A one-dimensional cluster A₃B₂ with contact forces

The real line holds three bosons A of mass 1 and two bosons B of mass 3. H = Σpᵢ²/2mᵢ + Σgᵢⱼδ(xᵢ − xⱼ) over ten pairs (ħ = 1), where g(AA) = 1, g(AB) = −1 and g(BB) = −4. Is A₃B₂ stable, and where is the bottom E of its spectrum?

Decimal bounds, including those on the margin of stability, are rounded outwards (lower ones down, upper ones up). Percentages come from the printed bounds.

A pair of reduced mass μ has the cusp exp(−κ|x|), with κ = −μg: κ(AA) = −1 × 1/2 = −1/2, κ(AB) = 1 × 3/4 = 3/4 and κ(BB) = 4 × 3/2 = 6. So AB is bound at −½ × 3/4 × 1 = −3/8 and B₂ is bound at −½ × 6 × 4 = −12.

Hall–Post: the internal kinetic energy is the sum of the pairs' relative ones with weights (mᵢ + mⱼ)/9, and each weight divides that pair's energy. Dropping the AA repulsion leaves E ≥ −6 × (3/8)/(4/9) − 12/(2/3) = −369/16 = −23.0625.

Barta: E is at least the least Hψ/ψ of any positive ψ. The product ψ of the ten cusps cancels every δ, and decays in each gap at the rate a = Σκ of the pairs spanning it. With vᵢ = −∂ᵢ ln ψ/mᵢ, the six orderings up to reflection have
ordering | a | v | Hψ/ψ = −Σ½mv² | probability, rounded to sum to 1
AAABB | 1/2, 2, 9/2, 33/4 | −1/2, −3/2, −5/2, −5/4, 11/4 | −1/8 − 9/8 − 25/8 − 75/32 − 363/32 = −289/16 | 0.0743
AABAB | 1/2, 2, 29/4, 33/4 | −1/2, −3/2, −7/4, −1, 11/4 | −1/8 − 9/8 − 147/32 − 1/2 − 363/32 = −283/16 | 0.0462
AABBA | 1/2, 2, 29/4, 1/2 | −1/2, −3/2, −7/4, 9/4, 1/2 | −1/8 − 9/8 − 147/32 − 243/32 − 1/8 = −217/16 | 0.7614
ABAAB | 1/2, 29/4, 29/4, 33/4 | −1/2, −9/4, 0, −1, 11/4 | −1/8 − 243/32 − 1/2 − 363/32 = −313/16 | 0.0127
ABABA | 1/2, 29/4, 29/4, 1/2 | −1/2, −9/4, 0, 9/4, 1/2 | −1/8 − 243/32 − 243/32 − 1/8 = −247/16 | 0.1050
BAAAB | 33/4, 29/4, 29/4, 33/4 | −11/4, 1, 0, −1, 11/4 | −363/32 − 1/2 − 1/2 − 363/32 = −379/16 | 0.0004
The least value, in BAAAB, proves E ≥ −379/16 = −23.6875. The probabilities go as 1/Πa, halved for ABABA and BAAAB with no separate mirror image, and averaging with their unrounded values gives E ≤ −14.3645.

The v need not be a gradient. Squaring ∂ᵢ + mᵢvᵢ proves E ≥ −max Σ½mv² whenever the separation speeds of two neighbours, before and after their exchange, add up to at least −2g: −2 for AA, 2 for AB and 8 for BB. The optimum rounds to this, with v reversed and negated in mirror images.
ordering | v | Σ½mv²
AAABB | 0, −0.92, −1.92, −1.52, 2.48 | 14.9576
AABAB | −0.39, −1.39, −1.79, −0.19, 2.46 | 14.9437
AABBA | −0.72, −1.72, −1.85, 2.15, 1.5 | 14.9309
ABAAB | −0.84, −2, 0.4, −0.6, 2.36 | 14.9672
ABABA | −1.17, −2.13, 0, 2.13, 1.17 | 14.9796
BAAAB | −2.16, 1, 0, −1, 2.16 | 14.9968
In AABBA, for instance, AA has 2 × (−1) = −2, AB has −0.13 + 2.13 = 2 with ABABA, BB has 2 × 4 = 8 and BA has −0.65 + 2.65 = 2 with AABAB. Hence E ≥ −14.9968.

For an upper bound, let the rate in a gap depend freely on the two groups that it separates: a = 0.94 for A–A₂B₂, 7.9 for B–A₃B, 2.4 for A₂–AB₂, 7.6 for AB–A₂B and 4.2 for B₂–A₃.
ordering | probability | v | Σ½mv² | contacts Σga
AAABB | 0.1405 | −0.94, −1.46, −1.8, −37/30, 79/30 | 15.81 | 0.94 + 2.4 − 4.2 − 31.6 = −32.46
AABAB | 0.0777 | −0.94, −1.46, −26/15, −0.3, 79/30 | 16.46 | 0.94 − 2.4 − 7.6 − 7.9 = −16.96
AABBA | 0.6527 | −0.94, −1.46, −26/15, 2.22, 0.94 | 13.85 | 0.94 − 2.4 − 30.4 − 0.94 = −32.8
ABAAB | 0.0245 | −0.94, −2.22, 0, −0.3, 79/30 | 18.28 | −0.94 − 7.6 + 7.6 − 7.9 = −8.84
ABABA | 0.1031 | −0.94, −2.22, 0, 2.22, 0.94 | 15.67 | −0.94 − 7.6 − 7.6 − 0.94 = −17.08
BAAAB | 0.0015 | −79/30, 0.3, 0, −0.3, 79/30 | 20.89 | −7.9 + 7.6 + 7.6 − 7.9 = −0.6
The unrounded entries give E ≤ −14.6332, and sums of 3, 8 and 24 such functions, with identical particles told apart and then symmetrized, give −14.6553, −14.7126 and −14.7235 (7.3 s).

Against E ≤ −14.7235, relative gaps are 57% for Hall–Post, 61% for Barta and 1.5% for the unrounded v, whose bound is −14.9445 (20 ms). Dropping the AA repulsion lowers that to −16.579. Uncertified, the optimum's multipliers (and the trial state) give probability 0.515 (0.609) to AABBA, 0.266 (0.179) to AAABB and 0.083 (0.097) to ABABA, the trial state's three likeliest orderings, while ⟨δ⟩ is 0.29 (0.42) for AA, 1.07 (1.07) for AB and 6.09 (6.08) for BB.

The same bound on the fragments gives thresholds of at least −14.4183 for A + A₂B₂, at least −13.5112 for A₂ + AB₂, −12 for B₂ + A₃, at least −0.9520 for AB + A₂B and at least −0.6927 for B + A₃B. So A₃B₂ is stable, by at least 0.3052, or about 2.1% of |E|.